Order of two Bloch levels at Γ in a face-centred cubic lattice with space group F4₁32

A particle in the infinite continuum has H = −∇² + V, with

V = −3 C₁ − 1.5 C₂ + C₃
C₁ = cos x cos y cos z + sin x sin y sin z
C₂ = cos 3x cos 3y cos z + sin 3x sin 3y sin z + cyclic
C₃ = cos 4x cos 2y − cos 4x cos 2z + cyclic

Lengths are in units of a/2π and energies of (2πħ/a)²/2m, for a cube of side a. Reciprocal vectors G = (h, j, l) have integer entries that are all even or all odd, and |G|² = h² + j² + l².

At Bloch vector k = (0, 0, 0), sector A is even under (x, y, z) → (y, −z, −x), and odd under (−x + π/2, −z + π/2, −y + π/2). Sector B is even under (−x + π/2, −z + π/2, −y + π/2) and (−z + π/2, y + π/2, x + π/2). Bound their lowest levels, E_A and E_B, and Δ = E_B − E_A. “+ cyclic” adds the two images, under x → y → z → x, of all the terms before it in its sum.

Bounds are rounded outwards (lower ones down, upper ones up), and each term in a sum's upper bound is rounded up. Percentages and bounds on Δ come from the printed numbers.

Term by term V ≥ −(3×2 + 1.5×6 + 1×6) = −21, and subdividing the cell proves V ≥ v = −7.51.

Sector A has symmetrized waves of kinetic energy 3, 4, 11, …, of which eight are needed.

function | kinetic energy t | mean square
f₁ = cos x cos y cos z − sin x sin y sin z | 3 | 1/4
f₂ = cos 2x + cos 2y + cos 2z | 4 | 3/2
f₃ = cos 2x cos 2y cos 2z | 12 | 1/8
f₄ = cos 4x cos 2y + cos 4x cos 2z + cyclic | 20 | 3/2
f₅ = sin 4x sin 2y sin 2z + cyclic | 24 | 3/8
f₆ = cos 5x cos 3y cos z + sin 5x sin y sin 3z + cyclic | 35 | 3/4
f₇ = sin 5x sin 3y sin z + cos 5x cos y cos 3z + cyclic | 35 | 3/4
f₈ = cos 4x cos 4y cos 2z + cyclic | 36 | 3/8

C₁f₁ = (1/4) f₂ + (1/4) f₃
C₂f₁ = (3/4) f₃ + (1/4) f₄ + (1/2) f₅ + (1/4) f₈
C₃f₁ = (1/4) f₆ − (1/4) f₇
Vf₁ = −0.75 f₂ − 1.875 f₃ − 0.375 f₄ − 0.75 f₅ + 0.25 f₆ − 0.25 f₇ − 0.375 f₈

So f₁ has energy θ = 3, and squared couplings (after normalization) w₂ = 0.75²×6 = 3.375, w₃ = 1.875²/2 = 1.7578125, w₄ = 0.375²×6 = 0.84375, w₅ = 0.75²×(3/2) = 0.84375, w₆ = 0.25²×3 = 0.1875, w₇ = 0.25²×3 = 0.1875 and w₈ = 0.375²×(3/2) = 0.2109375. W = V − v is nonnegative with mean 7.51 in f₁, so Cauchy–Schwarz gives W ≥ |Wf₁⟩⟨Wf₁|/⟨f₁, Wf₁⟩ (Aronszajn). This rank-one term lifts the lowest level of −∇² + v from −4.51 to at least E, for any E between that and the next level, −3.51, at which Σ w/(t + v − E) ≤ 7.51²/(E + 4.51) − 7.51. At E = −3.58 the left side is 3.375/0.07 + 1.7578125/8.07 + 0.84375/16.07 + 0.84375/20.07 + 0.375/31.07 + 0.2109375/32.07 ≤ 48.215 + 0.218 + 0.053 + 0.043 + 0.013 + 0.007 = 48.549 and the right is at least 53.135, so E_A ≥ −3.58. V averages 0 in f₂, so f₁ + u f₂ has energy (3 − 9 u + 24 u²)/(1 + 6 u²), and u = 0.31 gives E_A ≤ 1.60.

Sector B starts at t = 0, 3, 8, …, of which four are needed.

function | t | mean square
g₁ = 1 | 0 | 1
g₂ = cos x cos y cos z + sin x sin y sin z | 3 | 1/4
g₃ = cos 3x cos 3y cos z + sin 3x sin 3y sin z + cyclic | 19 | 3/4
g₄ = cos 4x cos 2y − cos 4x cos 2z + cyclic | 20 | 3/2

C₁g₁ = g₂
C₂g₁ = g₃
C₃g₁ = g₄
Vg₁ = −3 g₂ − 1.5 g₃ + g₄

Here θ = 0, and w₂ = 3²/4 = 2.25, w₃ = 1.5²×(3/4) = 1.6875 and w₄ = 1²×(3/2) = 1.5. Now W has mean 7.51, and E = −4.7 lies between −7.51 and −4.51. The sum is 2.25/0.19 + 1.6875/16.19 + 1.5/17.19 ≤ 11.843 + 0.105 + 0.088 = 12.036, against 7.51²/2.81 − 7.51 ≥ 12.561, so E_B ≥ −4.7. V averages 0 in g₂, so g₁ + u g₂ has energy (−1.5 u + 0.75 u²)/(1 + 0.25 u²), and u = 0.83 gives E_B ≤ −0.62.

So far −6.3 ≤ Δ ≤ 2.96, which leaves the order open. Now let P project on a sector's n functions of least kinetic energy, listed above or not. Ritz's upper bound ignores the rest. Schur's lower bound keeps the couplings to them, but lowers V to −7.51 among them. Aronszajn's lowers W = V + 7.51 ≥ 0 to WP(PWP)⁻¹PW, and also bounds the second level, which Temple's inequality needs.

sector | n | Ritz (upper) | Schur | Aronszajn | Temple | (upper − best lower)/splitting | time
A | 1 | 3.00 | −4.02 | −3.58 | no bound | 325% | 4 ms
A | 3 | 1.41 | 0.82 | 0.91 | 0.11 | 25% | 4 ms
A | 7 | 1.189 | 1.132 | 1.134 | 0.834 | 2.7% | 4 ms
A | 16 | 1.1449 | 1.1436 | 1.1436 | 1.1298 | 0.064% | 5 ms
A | 37 | 1.143778 | 1.143760 | 1.143760 | 1.143396 | 0.00089% | 8 ms
B | 1 | 0.00 | −4.98 | −4.70 | −25.82 | 232% | 4 ms
B | 3 | −0.69 | −1.00 | −0.98 | −1.91 | 14% | 4 ms
B | 7 | −0.812 | −0.909 | −0.906 | −1.240 | 4.6% | 3 ms
B | 16 | −0.87742 | −0.87827 | −0.87826 | −0.88805 | 0.042% | 3 ms
B | 36 | −0.878143 | −0.878161 | −0.878161 | −0.878504 | 0.00089% | 11 ms

Hence −2.021939 ≤ Δ ≤ −2.021903, and B is lower. Among all the levels at this k (uncertified), E_A is band 2 and E_B is band 1.

First-order perturbation theory gives Δ = −3. Second order gives 3 − 3.375/1 − 1.7578125/9 − 0.84375/17 − 0.84375/21 − 0.375/32 − 0.2109375/33 ≈ −0.678 for A, which is provably too low, by about 90% of |Δ|. For B it gives 0 − 2.25/3 − 1.6875/19 − 1.5/20 ≈ −0.914, which is provably too low, by about 1.8% of |Δ|.

Against E_A ≈ 1.1438, at n = 7 the Ritz value, 1.1881, is 0.0443 too high and the Schur bound, 1.1322, is 0.0116 too low. The omitted part of the state has mean kinetic energy 32 and mean potential −1.8 (uncertified), where the bound assumes −7.51. Giving every omitted function the least of their kinetic energies, 27, makes the Schur bound 1.1169, which multiplies its error by 2.3. Using the floor −21 instead makes the Schur bound 1.0312, which multiplies its error by 9.7.